4 repelling beads joined by 3 springs into a chain of 4

Classical beads a to d move in three dimensions. Each of the springs ab, bc, cd has the energy r²/2, and each of the 6 pairs of beads adds 1/r, r being their distance. Springs can cross. Enclose the lowest energy E₀.

Bounds are rounded outwards (lower ones down, upper ones up), and the best c down. Gaps come from the printed bounds.

For any w > 0, 1/r ≥ m(w) − wr²/2 with m = (3/2)w^(1/3), and equality at w = 1/r³. Giving each pair a weight w leaves Σ m(w) plus a quadratic form in the positions, with the matrix Ω = L − L(w), where L is the springs' graph Laplacian and L(w) that of the weights. So Ω ⪰ 0 proves E₀ ≥ Σ m(w).

Equal weights. The degrees are 1, 2, 2, 1, and det(λ − L) = λ(λ − 2)(λ² − 4λ + 2). Its lowest nonzero root, 0.5858, must cover the eigenvalue 4w of L(w), so w = 0.1464 (rounded down) and E₀ ≥ 4.74.

Paths. There are 3, 2, 1 pairs at graph distances D = 1, 2, 3. Try w = c/D³. By Cauchy–Schwarz a pair's r² is at most D times the sum of r² along a shortest path, so it loads each spring there by c/D², shared equally among such paths. The loads, divided by c, are
bc: 1 + 2/4 + 1/9 = 1.6111
ab cd: 1 + 1/4 + 1/9 = 1.3611
Loads up to 1 keep Ω ⪰ 0, so c ≈ 0.6207. The unrounded c gives m ≈ 1.2795, 0.6398, 0.4265 and E₀ ≥ 5.54. Testing Ω directly allows c = 0.6773, for 5.708.

Free weights. E is convex in the Gram matrix of the beads, so its minimum in 3 dimensions is easy to find, and its unrounded distances give the best w, here rounded down.
pairs | D | r | w | m
ab cd | 1 | 1.102 | 0.747 | 1.3610
bc | 1 | 1.184 | 0.602 | 1.2666
ac bd | 2 | 2.286 | 0.0837 | 0.6561
ad | 3 | 3.388 | 0.0257 | 0.4427
Ω has the diagonal 0.144, 0.567, 0.567, 0.144, and exact elimination finds only the positive pivots 0.144, 0.122, 0.002. So E₀ ≥ 5.7435. Weights of 14 digits (<0.01 s) give 5.7448585, and with the best of 150 descents in 3D,
5.7448585 ≤ E₀ ≤ 5.7448586.

Relative to the upper bound, the gap is 17% with equal weights, 3.6% with paths, 0.64% with the best c and under 0.0001% with free weights. The relaxed optimum spans 1 dimension (numerically), with Σx² = 6.44 along its principal axis. In a ground state the form ½ Σ Ω_ij x_i·x_j of the 14-digit weights can't exceed their gap, 1×10⁻⁷. Past its lowest 2, the eigenvalues of that Ω exceed 0.33, so the squared distances from a line sum to at most 7×10⁻⁷.